The low levels of Li₂H₃⁸⁺ as a pentagon

Nuclei 1–5, of charges 1, 1, 3, 1, 3, are fixed in order around a regular pentagon of side 0.8 about the origin of the xy plane, with 1 on the x axis. An electron in ℝ³, at distances r₁, …, r₅ from them, has H = −½Δ − 1/r₁ − 1/r₂ − 3/r₃ − 1/r₄ − 3/r₅ in atomic units. Which levels lie below −5.12, and in what order?

Bounds are rounded outwards (lower ones down, upper ones up). Gaps come from the printed bounds.

The point group C₂v makes the sites within {1,2} and {3,5} equivalent. Its 4 symmetry sectors are named here by a function that belongs to each, about the centroid, (s) being the invariant one and φ the azimuth. The second level of (s) is called 2(s). One s orbital on each of the 5 sites spans 3×(s) and 2×(sin 5φ), and the 15 p orbitals span 5×(s), 3×(z), 5×(sin 5φ) and 2×(z sin 5φ).

The table gives the distances Rᵢⱼ and, from their unrounded values, the potential of the other charges Zⱼ and ⟨H⟩ (rounded up) in each nucleus's own 1s orbital.
site | to 1 | to 2 | to 3 | to 4 | to 5 | Σ Zⱼ/Rᵢⱼ | 1s energy
1 | 0 | 0.8 | 1.29 | 1.29 | 0.8 | 8.09 | −6.24
3 | 1.29 | 0.8 | 0 | 0.8 | 1.29 | 5.59 | −10.0
4 | 1.29 | 1.29 | 0.8 | 0 | 0.8 | 9.05 | −6.55

By Birman–Schwinger, the levels below −(3.2)²/2 are as many as the eigenvalues above 3.2 of Σ ZᵢPᵢₙ/n, where Zᵢ is site i's charge and Pᵢₙ projects on its shell n of Sturmians (hydrogen orbitals with exponent 3.2) in the inner product of −½Δ + 5.12. Past shell N, replacing 1/n by 0 can only lower that count, and by 1/(N+1) only raise it. The larger count is finite once 9/(N+1) < 3.2, from N = 2 on. Interval arithmetic gives these numbers of levels in each sector, and of states in all:
N | (s) | (z) | (sin 5φ) | others | states | time
2 | 1–7 | 0–1 | 1–4 | 0–1 | 2–13 | 20 ms
3 | 2–4 | 0–1 | 1–2 | 0 | 3–7 | 30 ms
4 | 2–3 | 1 | 1 | 0 | 4–5 | 40 ms
6 | 3 | 1 | 1 | 0 | 5 | 80 ms
So exactly 5 states, not counting spin, lie below −5.12.

Moving the exponent from 3.2 until a count changes encloses each level E.
level | N=4 (0.1 s) | N=8 (0.5 s) | N=12 (5.3 s) | functions | last gap/(−E)
1(s) | [−11.14, −10.39] | [−10.89, −10.77] | [−10.860, −10.819] | 931 | 0.4%
2(s) | [−6.94, −6.59] | [−6.849, −6.822] | [−6.8425, −6.8344] | 931 | 0.1%
3(s) | [−6.05, −4.54] | [−5.58, −5.40] | [−5.529, −5.472] | 931 | 1%
1(z) | [−5.88, −5.68] | [−5.8340, −5.8245] | [−5.8323, −5.8303] | 733 | 0.03%
1(sin 5φ) | [−10.00, −8.59] | [−9.55, −9.33] | [−9.494, −9.419] | 889 | 0.8%
Of 7 pairs of levels in different sectors, these columns order 6, 7 and 7. N = 12 proves 1(s) < 1(sin 5φ) < 2(s) < 1(z) < 3(s).

The first excitation, to 1(sin 5φ), costs between 1.32 and 1.45.

With all lengths times 2, N = 12 gives 1(s) in [−7.45, −7.23], 1(sin 5φ) in [−7.39, −7.15], 2(s) in [−4.850, −4.777], 1(z) in [−3.9510, −3.9453] and 3(s) in [−4.5557, −4.5458]. So on the way 1(z) crosses 3(s).